Interstitial ordering on the stacked triangular lattice, with V₁, V₂, V₃′ and W

The infinite stacked triangular lattice consists of the integer points (x, y, z), with metric R² = x² + xy + y² + 2z². Each site has an occupation n = 0 or 1, and H = Σ V nᵢnⱼ + Σ W nᵢnⱼnₖ, counting each pair once, with couplings labelled by symmetry class. The particles model guest atoms in the galleries of a layered host, ignoring any lower symmetry of the host. W acts on every image of the equilateral triangle (0,0,0), (1,0,0), (0,1,0) (2 per site).

class | R² | example | pairs per site
1 | 1 | (0,0,0) to (1,0,0) | 3
2 | 2 | (0,0,0) to (0,0,1) | 1
3′ | 3 | (0,0,0) to (1,1,0), Δz = 0 | 3

Bound the least energy per site E₀ at each filling θ from 0 to 1, for (V₁, V₂, V₃′, W) = (10, 4, 1, 1), (5, 1, 1, 1), (6, −1, 1, −1), (10, 1, 1, −3) and (8, −3, 2, 3).

With spatial averages θ = ⟨n⟩, P = ⟨nᵢnⱼ⟩ and T = ⟨nᵢnⱼnₖ⟩, the energy per site is E = 3V₁P₁ + V₂P₂ + 3V₃′P₃′ + 2WT. An inequality that holds in every state of a small cluster can be averaged over all the cluster's symmetry images. That makes it a linear constraint on these moments in any configuration, periodic or not. Below, a, b, c, … are the values on a cluster's sites, in order, and brackets give the classes of their pairs. Coexisting domains of two structures attain the chord between their points (θ, E). Kanamori's method proves a chord to be E₀ by writing E minus the chord as a sum of nonnegative terms.

For (10, 4, 1, 1), E = 30P₁ + 4P₂ + 3P₃′ + 2T. A search of periodic cells suggests these structures, with moments (θ, P₁, P₂, P₃′, T):
I: the empty lattice; (0, 0, 0, 0, 0); E = 0
II: particles only at (0,0,0), with periods (1,0,1), (1,0,−1), (0,2,0) (4-site cell); (1/4, 0, 0, 0, 0); E = 0
III: particles only where x − y − z ≡ 0 mod 3 (3-site cell); (1/3, 0, 0, 1/3, 0); E = 1
IV: particles only where y + z ≡ 0 mod 2 (2-site cell); (1/2, 1/6, 0, 1/6, 0); E = 11/2
V: vacancies only where x − y − z ≡ 0 mod 3 (3-site cell); (2/3, 1/3, 1/3, 2/3, 0); E = 40/3
VI: vacancies only at (0,0,0), with periods (1,0,1), (1,0,−1), (0,2,0) (4-site cell); (3/4, 1/2, 1/2, 1/2, 1/4); E = 19
VII: the full lattice; (1, 1, 1, 1, 1); E = 39

Chord I–II is exact, as E = 30P₁ + 4P₂ + 3P₃′ + 2T ≥ 0.
On the rhombus a (0,0,0), b (1,0,0), c (0,1,0), d (1,1,0) [ab, ac, bc, bd, cd in class 1; ad in 3′], the integer N = a+b+c+d has ⟨N⟩ = 4θ and ⟨N²⟩ = 4θ + 10P₁ + 2P₃′, so (N−1)(N−2) ≥ 0 gives L₁ = 1 − 4θ + 5P₁ + P₃′ ≥ 0.
Chord II–III is exact, as E − (12θ − 3) = 3L₁ + 15P₁ + 4P₂ + 2T ≥ 0.
On the equilateral triangle a (0,0,0), b (1,0,0), c (0,1,0) [all pairs in class 1], (a+b+c−1)(a+b+c−2) ≥ 0 gives L₂ = 1 − 3θ + 3P₁ ≥ 0.
Chord III–IV is exact, as E − (27θ − 8) = 3L₁ + 5L₂ + 4P₂ + 2T ≥ 0.
On (0,0,0), (0,0,1) [in class 2], L₃ = ⟨(1−a)(1−b)⟩ = 1 − 2θ + P₂ ≥ 0.
On the sites of L₁, N = a+b+c+d has ⟨N⟩ = 4θ and ⟨N²⟩ = 4θ + 10P₁ + 2P₃′, so (N−2)(N−3) ≥ 0 gives L₄ = 3 − 8θ + 5P₁ + P₃′ ≥ 0.
Chord IV–V is exact, as E − (47θ − 18) = 5L₂ + 4L₃ + 3L₄ + 2T ≥ 0.
On (0,0,0), (1,0,0) [in class 1], L₅ = ⟨(1−a)(1−b)⟩ = 1 − 2θ + P₁ ≥ 0.
On (0,0,0), (1,0,0), (0,1,0) [all pairs in class 1; abc in T], ⟨a(1−b)(1−c) + b(1−a)(1−c) + c(1−a)(1−b)⟩ = 3θ − 6P₁ + 3T, so L₆ = θ − 2P₁ + T ≥ 0.
Chord V–VI is exact, as E − (68θ − 32) = 4L₃ + 3L₄ + 19L₅ + 2L₆ ≥ 0.
On (0,0,0), (1,1,0) [in class 3′], L₇ = ⟨(1−a)(1−b)⟩ = 1 − 2θ + P₃′ ≥ 0.
Chord VI–VII is exact, as E − (80θ − 41) = 4L₃ + 34L₅ + 2L₆ + 3L₇ ≥ 0.

So at chemical potential μ the ground state has θ = 1/4 for 0 < μ < 12, θ = 1/3 for 12 < μ < 27, θ = 1/2 for 27 < μ < 47, θ = 2/3 for 47 < μ < 68 and θ = 3/4 for 68 < μ < 80. A linear program at fixed θ also bounds E₀, starting from the range that the one-site moment leaves each term alone (Fréchet's inequalities). The table gives its bound at the θ of II, III, IV, V and VI as larger clusters are admitted, and the worst gap there, relative to the 4 by which IV beats a random arrangement with the same θ, which has E = 19/2.

θ | 1/4 | 1/3 | 1/2 | 2/3 | 3/4 | gap
each term alone (Fréchet) | 0 | 0 | 0 | 37/3 | 19 | 138%
plus L on ≤ 3 sites | 0 | 0 | 5 | 37/3 | 19 | 25%
plus L on ≤ 4 sites | 0 | 1 | 11/2 | 40/3 | 19 | 0

For (5, 1, 1, 1), E = 15P₁ + P₂ + 3P₃′ + 2T. The candidates are:
I: θ = 0, E = 0
II: θ = 1/4, E = 0
IV: θ = 1/2, E = 3
V: θ = 2/3, E = 22/3
VI: θ = 3/4, E = 10
VII: θ = 1, E = 21

Chord I–II is exact, as E = 15P₁ + P₂ + 3P₃′ + 2T ≥ 0.
Chord II–IV is exact, as E − (12θ − 3) = 3L₁ + P₂ + 2T ≥ 0.
Chord IV–V is exact, as E − (26θ − 10) = L₃ + 3L₄ + 2T ≥ 0.
Chord V–VI is exact, as E − (32θ − 14) = L₃ + 3L₄ + 4L₅ + 2L₆ ≥ 0.
Chord VI–VII is exact, as E − (44θ − 23) = L₃ + 19L₅ + 2L₆ + 3L₇ ≥ 0.
So θ = 1/4 for 0 < μ < 12, θ = 1/2 for 12 < μ < 26, θ = 2/3 for 26 < μ < 32 and θ = 3/4 for 32 < μ < 44.

For (6, −1, 1, −1), E = 18P₁ − P₂ + 3P₃′ − 2T. The candidates are:
I: θ = 0, E = 0
VIII: particles only at (0,0,0), with periods (0,0,1), (2,0,0), (0,2,0) (4-site cell); (1/4, 0, 1/4, 0, 0); E = −1/4
IX: particles only where x − y ≡ 0 mod 3 (3-site cell); (1/3, 0, 1/3, 1/3, 0); E = 2/3
X: particles only where y ≡ 0 mod 2 (2-site cell); (1/2, 1/6, 1/2, 1/6, 0); E = 3
XI: vacancies only at (0,0,0), with periods (0,0,1), (2,0,0), (0,2,0) (4-site cell); (3/4, 1/2, 3/4, 1/2, 1/4); E = 37/4
VII: θ = 1, E = 18

On the sites of L₃, L₈ = ⟨b(1−a)⟩ = θ − P₂ ≥ 0.
On the sites of L₆, ⟨ab(1−c) + ac(1−b) + bc(1−a)⟩ = 3P₁ − 3T, so L₉ = P₁ − T ≥ 0.
Chord I–VIII is exact, as E + θ = L₈ + 2L₉ + 16P₁ + 3P₃′ ≥ 0.
Chord VIII–IX is exact, as E − (11θ − 3) = 3L₁ + L₈ + 2L₉ + P₁ ≥ 0.
On the rhombus a (0,0,0), b (1,0,0), c (0,1,0), d (1,1,0) [ab, ac, bc, bd, cd in 1; ad in 3′; abc, bcd in T], L₁₀ = ⟨abd + acd(1−b) + (1−a)(1−b)(1−c)(1−d)⟩ = 1 − 4θ + 5P₁ + P₃′ − 2T ≥ 0.
Chord IX–X is exact, as E − (14θ − 4) = 2L₁ + L₂ + L₈ + L₁₀ ≥ 0.
On the sites of L₆, L₁₁ = ⟨(1−a)(1−b)(1−c)⟩ = 1 − 3θ + 3P₁ − T ≥ 0.
On the centred triangle a (1,−1,0), b (−1,0,0), c (0,0,0), d (0,1,0) [ac, bc, cd in 1; ab, ad, bd in 3′], N = a+b+c+d has ⟨N⟩ = 4θ and ⟨N²⟩ = 4θ + 6P₁ + 6P₃′, so (N−2)(N−3) ≥ 0 gives L₁₂ = 3 − 8θ + 3P₁ + 3P₃′ ≥ 0.
Chord X–XI is exact, as E − (25θ − 19/2) = (9/4)L₄ + L₈ + 2L₁₁ + (1/4)L₁₂ ≥ 0.
Chord XI–VII is exact, as E − (35θ − 17) = 12L₅ + 3L₇ + L₈ + 2L₁₁ ≥ 0.
So θ = 1/4 for −1 < μ < 11, θ = 1/3 for 11 < μ < 14, θ = 1/2 for 14 < μ < 25 and θ = 3/4 for 25 < μ < 35.

For (10, 1, 1, −3), E = 30P₁ + P₂ + 3P₃′ − 6T. The candidates are:
I: θ = 0, E = 0
II: θ = 1/4, E = 0
III: θ = 1/3, E = 1
IV: θ = 1/2, E = 11/2
VI: θ = 3/4, E = 31/2
VII: θ = 1, E = 28

Chord I–II is exact, as E = 6L₉ + 24P₁ + P₂ + 3P₃′ ≥ 0.
Chord II–III is exact, as E − (12θ − 3) = 3L₁ + 6L₉ + 9P₁ + P₂ ≥ 0.
Chord III–IV is exact, as E − (27θ − 8) = 5L₂ + 3L₁₀ + P₂ ≥ 0.
Chord IV–VI is exact, as E − (40θ − 29/2) = L₃ + (9/4)L₄ + 6L₁₁ + (1/4)L₁₂ ≥ 0.
Chord VI–VII is exact, as E − (50θ − 22) = L₃ + 12L₅ + 3L₇ + 6L₁₁ ≥ 0.
So θ = 1/4 for 0 < μ < 12, θ = 1/3 for 12 < μ < 27, θ = 1/2 for 27 < μ < 40 and θ = 3/4 for 40 < μ < 50.

For (8, −3, 2, 3), E = 24P₁ − 3P₂ + 6P₃′ + 6T. The candidates are:
I: θ = 0, E = 0
VIII: θ = 1/4, E = −3/4
X: θ = 1/2, E = 7/2
XII: vacancies only where x − y ≡ 0 mod 3 (3-site cell); (2/3, 1/3, 2/3, 2/3, 0); E = 10
XI: θ = 3/4, E = 57/4
VII: θ = 1, E = 33

Chord I–VIII is exact, as E + 3θ = 3L₈ + 24P₁ + 6P₃′ + 6T ≥ 0.
On the sites of L₁₂, N = a+b+c+d has ⟨N⟩ = 4θ and ⟨N²⟩ = 4θ + 6P₁ + 6P₃′, so (N−1)(N−2) ≥ 0 gives L₁₃ = 1 − 4θ + 3P₁ + 3P₃′ ≥ 0.
Chord VIII–X is exact, as E − (17θ − 5) = (9/2)L₁ + 3L₈ + (1/2)L₁₃ + 6T ≥ 0.
On the rhombus a (0,0,0), b (1,0,0), c (0,1,0), d (1,1,0) [bc in 1; ad in 3′; abc, bcd in T], L₁₄ = ⟨abcd + (1−a)(1−c)(1−d) + c(1−a)(1−b)(1−d)⟩ = 1 − 2θ − P₁ + P₃′ + 2T ≥ 0.
Chord X–XII is exact, as E − (39θ − 16) = 5L₄ + 3L₈ + L₁₄ + 4T ≥ 0.
Chord XII–XI is exact, as E − (51θ − 24) = 6L₄ + 6L₅ + 6L₆ + 3L₈ ≥ 0.
Chord XI–VII is exact, as E − (75θ − 42) = 36L₅ + 6L₆ + 6L₇ + 3L₈ ≥ 0.
So θ = 1/4 for −3 < μ < 17, θ = 1/2 for 17 < μ < 39, θ = 2/3 for 39 < μ < 51 and θ = 3/4 for 51 < μ < 75.

The searches whose results were kept took 0.7 s.